First hole band in a continuum model of twisted bilayer MoS₂ at 2°

Take a moiré period of 9.1 nm and a mass of 0.55 mₑ, rounded so that a wave p = (h, j), in reciprocal vectors 60° apart, costs 44|p|² = 44(h² + hj + j²) meV. Summing over g = (1, 0), (−1, 1), (0, −1), and with illustrative couplings, one valley's holes see −16 Σ cos(g·r + 128°) in layer 1 and −16 Σ cos(g·r − 128°) in layer 2. Tunnelling out of layer 2 multiplies by −18 Σ exp(iq·r), over q = (−1/3, −1/3), (2/3, −1/3), (−1/3, 2/3). Bloch vector k has p = k + G + K in layer 1 and k + G − K in layer 2, with K = (1/3, 1/3). G is any reciprocal vector. With bands E₁(k) ≤ E₂(k) ≤ …, bound the first one's width W and the gap Δ = min E₂ − max E₁, and test whether the band is topological.

Bounds not marked as approximate are rounded outwards (lower ones down, upper ones up), scaled squared distances up and margins down. Percentages and bounds on W and Δ come from the printed numbers.

The potential is at least −47.6 and the tunnelling at most 54 in norm, so H ≥ 44|p|² − 101.6. Using that on the waves beyond a cutoff, in the Schur complement, gives a lower matrix to set against Ritz's. At Γ and ±K, combine each wave with its turns by 120°, which takes (1, 0) to (−1, 1), and by 240°, weighted by 1, ωᵐ and ω²ᵐ, with ω = exp(2πi/3). H conserves this rotation index m, and the waves with |p|² ≤ 1/3 give these small matrices:

k | m | layer: diagonal entry | size of coupling | lowest level ≤ | with more waves
Γ | 0 | 1: 44/3 − 16 cos 128° ≈ 24.52; 2: 44/3 − 16 cos 128° ≈ 24.52 | 36 | −11.48 | [−13.21, −13.20]
Γ | 1 | 1: 44/3 − 16 cos 248° ≈ 20.6604; 2: 44/3 − 16 cos 248° ≈ 20.6604 | 18 | 2.67 | [−7.09, −7.08]
Γ | 2 | 1: 44/3 − 16 cos 8° ≈ −1.178; 2: 44/3 − 16 cos 8° ≈ −1.178 | 18 | −19.17 | [−20.17, −20.16]
K | 0 | 1: 44/3 − 16 cos 128° ≈ 24.52; 2: 0 | 18√3 | −21.24 | [−24.59, −24.58]
K | 1 | 1: 44/3 − 16 cos 8° ≈ −1.178 | – | −1.17 | [−14.02, −14.01]
K | 2 | 1: 44/3 − 16 cos 248° ≈ 20.6604 | – | 20.67 | [−0.07, −0.06]

Inversion with the layers swapped gives −K the levels of K, with the same m. In the whole zone |k| ≤ 1/√3, and one lower matrix serves for all levels below −12 if the omitted waves lie higher:

waves | omitted waves at least | upper − lower for E₁ and E₂ at the corners
24 | 44(√(13/3) − 1/√3)² − 101.6 ≈ −2 | up to about 13
42 | 44(√(19/3) − 1/√3)² − 101.6 ≈ 64 | up to about 0.059
72 | 44(√(31/3) − 1/√3)² − 101.6 ≈ 204 | up to about 0.00015

The symmetry k → −k, the rotations and a mirror with complex conjugation leave 1/12 of the zone, a triangle with corners Γ = (0, 0), M = (1/2, 0) and K = (1/3, 1/3). Cut it into cells, and let μ ≤ E₁ be the lower matrix's least eigenvalue. For any point c, μ − 44|k − c|² is concave in k, so its least value at the corners bounds the whole cell. With rounded entries, four triangles give E₁ ≥ −25.26:

corners | μ there | c | 44 × squared distance to c | least difference
Γ, M, (1/6, 1/6) | −20.17, −24.09, −22.97 | (0.34, 0) | 5.09, 1.13, 1.28 | −25.26
(1/6, 1/6), (1/3, 1/12), K | −22.97, −23.75, −24.59 | (0.32, 0.25) | 1.91, 1.14, 0.37 | −24.96
(1/3, 1/12), (5/12, 1/6), K | −23.75, −24.34, −24.59 | (0.33, 0.25) | 1.20, 0.32, 0.32 | −24.95
(1/3, 1/12), M, (5/12, 1/6) | −23.75, −24.09, −24.34 | (0.45, 0.11) | 0.77, 0.41, 0.11 | −24.52

From above, freeze each cell's lowest state at its centre. Its energy is convex in k, so the corners prove E₁ ≤ −18.85:

corners | frozen state's energy there
Γ, (1/4, 0), (1/12, 1/12) | −18.85, −21.63, −21.01
(1/12, 1/12), (1/4, 0), (1/6, 1/6) | −20.88, −22.02, −22.63
(1/6, 1/6), M, K | −22.27, −22.84, −23.70
(1/4, 0), M, (1/6, 1/6) | −22.18, −23.37, −22.14

E₂ is bounded from below like E₁, after adding to the lower matrix a large multiple of the projector on the centre's lowest state, which has rank one. Conversely, E₁ ≤ −24.5873 at K, E₁ ≥ −20.1643 at Γ and E₂ ≤ −14.6465 at M, so Δ ≤ 5.5178 and W ≥ 4.4230. The slack is the distance to that, as a share of it. Now bisect the worst cell repeatedly, each half keeping its parent's bound if that is better. Here the corner values and distances aren't rounded.

triangles, at most | min E₁ ≥ | max E₁ ≤ | min E₂ ≥ | W ≤ | slack | time
4 | −25.23 | −18.85 | −15.98 | 6.38 | 44% | 0.1 s
16 | −24.5934 | −20.1637 | −14.7538 | 4.4297 | 0.15% | 0.6 s
64 | −24.5934 | −20.1637 | −14.6467 | 4.4297 | 0.15% | 1.5 s

So 4.4230 ≤ W ≤ 4.4297 and 5.5170 ≤ Δ ≤ 5.5178 meV. The band is isolated, with Δ/W ≥ 1.2, and has m = 2, 0 and 0 at Γ, K and −K. Up to sign, their sum is the Chern number modulo 3, so it isn't zero.

As the tunnelling varies from its 18 meV, these are the lowest state's m and the least margin by which it lies below the next:

tunnelling | Γ | K | −K
2 | 2, by 1.8 | 0, by 3.4 | 0, by 3.4
5 | 2, by 4.6 | 0, by 3.9 | 0, by 3.9
12 | 2, by 10 | 0, by 6.7 | 0, by 6.7
30 | 0, by 6.1 | 0, by 19 | 0, by 19

So bands 1 and 2 touch at Γ between 12 and 30.